Ground state of 19 particles with the Coulomb repulsion 1/r on an oblate spheroid

19 identical classical particles lie on the spheroid ρ² + (z/0.5)² = 1 (ρ is the distance from the z axis). Each of the 171 pairs adds v = 1/r, with r the straight-line distance. Enclose the lowest energy E₀ over all configurations.

Bounds are rounded outwards (lower ones down, upper ones up). Gaps come from the printed bounds.

The tangent in r² at r = 1.45 gives v ≥ 1.0344 − 0.16401r² (rounded outwards). All points lie in a ball of squared radius 1, so Σ_pairs r² ≤ 361, and E₀ ≥ 117.6. A regular 19-gon at ρ = 1 has the distances 0.329, 0.649, 0.952, 1.228, 1.471, 1.674, 1.832, 1.939, 1.993. Unrounded, they give v = 3.038, 1.540, 1.051, 0.8141, 0.6796, 0.5973, 0.5460, 0.5158, 0.5017, so E₀ ≤ 176.4.

The best of 600 numerical descents (point group Cs), with its particles grouped by place on the meridian, and with distances and energies from the unrounded positions:
particles | ρ | z | azimuths φ (°) | nearest r | Σv within
4 | 0.57 to 0.6 | 0.4 to 0.41 | 45 140 225 309 | 0.62 to 0.65 | 6.51
12 | 0.99 to 1 | −0.06 to 0.03 | 0 29 60 89 119 150 179 209 240 270 299 330 | 0.5 to 0.52 | 59.84
3 | 0.47 to 0.52 | −0.44 to −0.43 | 100 225 349 | 0.68 to 0.7 | 3.46
Pairs between rows add 45.74 (1 with 2), 10.97 (1 with 3), 34.14 (2 with 3). The total, verified and rounded up, gives E₀ ≤ 160.66.

Let K(x, x′) = Σ_m K_m(s, s′) cos m(φ − φ′), s being the place on the meridian. If each K_m is a positive semidefinite form in a few functions of s, then Σ_ij K, with i = j included, is a sum of squares. Subtracting it and sharing the one-body terms among the pairs gives E₀ ≥ 171 min [v − 2K(x, x′) + W(x) + W(x′)] with W = −K(x, x)/18. With functions adapted to the trial configuration above, a semidefinite program picks K at sampled positions, and the minimum is then bounded rigorously on small cells that cover all positions. Its dual, the relaxed optimum, is a pair distribution that no configuration need have. The table gives its (uncertified) particle count and mean z in zones cut midway between the rows above. Gaps are relative to 19a|v′(a)| = 37.0, with a = 0.513 the median nearest distance.
functions for m = 0, 1, … | relaxed optimum | lower bound | gap | seconds
4 2 1 1 | 0.72 at 0.48, 17.61 at ≈0, 0.67 at −0.48 | 146.4 | 39% | 4.6
5 3 3 1 1 1 | 1.8 at 0.46, 15.38 at ≈0, 1.82 at −0.46 | 156.48 | 11% | 5.4
7 5 4 3 3 2 1 1 | 3.01 at 0.42, 13.03 at ≈0, 2.96 at −0.43 | 159.49 | 3.2% | 7.8
10 8 7 6 5 4 3 2 2 1 1 1 | 3.42 at 0.42, 12.18 at ≈0, 3.4 at −0.42 | 160.48 | 0.49% | 14
13 11 10 9 8 7 6 6 5 4 3 2 2 1 1 1 | 3.51 at 0.42, 11.98 at ≈0, 3.51 at −0.42 | 160.54 | 0.32% | 38

A harmonic costs nothing on a thin ring where its own sum vanishes. On the trial's largest row, the unrounded angles give Σ_ij cos m(φ − φ′) = 8×10⁻⁵, 6×10⁻⁶, 0.02, 0.05, 0.0007, 0.003, 0.0004, 0.18, 0.19, 0.0005, 0.005, 142.41, 0.02, 7×10⁻⁶ for m = 1 to 14. Of the best kernel's gap of 0.12 (with shares from unrounded values), 40% is the trial's Σ_ij K, led by m = 3 (13%), m = 0 (7%), m = 6 (5%) and m = 4 (5%). Passing from sampled positions to whole cells loses 19%, and the rest is pairs above the minimum.

The number n of particles with |z| < 0.5 cos(5π/16) ≈ 0.278 is 12 in the trial and 11.98 in the best kernel's relaxed optimum. Once n is fixed, pairs with two, one or no particles there can have separate minima. For n = 12 a new kernel gives 66 × 0.93933 + 84 × 0.93885 + 21 × 0.93757 ≥ 160.54. One more kernel is made for n = 0 to 11 together and one for n = 13 to 19 together (74 s in all), and each n takes the best bound from any kernel, the earlier ones included:
n | E, at least
0 to 9 | 160.96
10 | 160.79
11 | 160.62
12 | 160.54
13 | 160.63
14 | 160.75
15 to 19 | 160.85
Bounds above 160.66 rule out all but n = 11 to 13 for a ground state. In all, 160.54 ≤ E₀ ≤ 160.66, a gap of 0.32% against the tangent's 116%.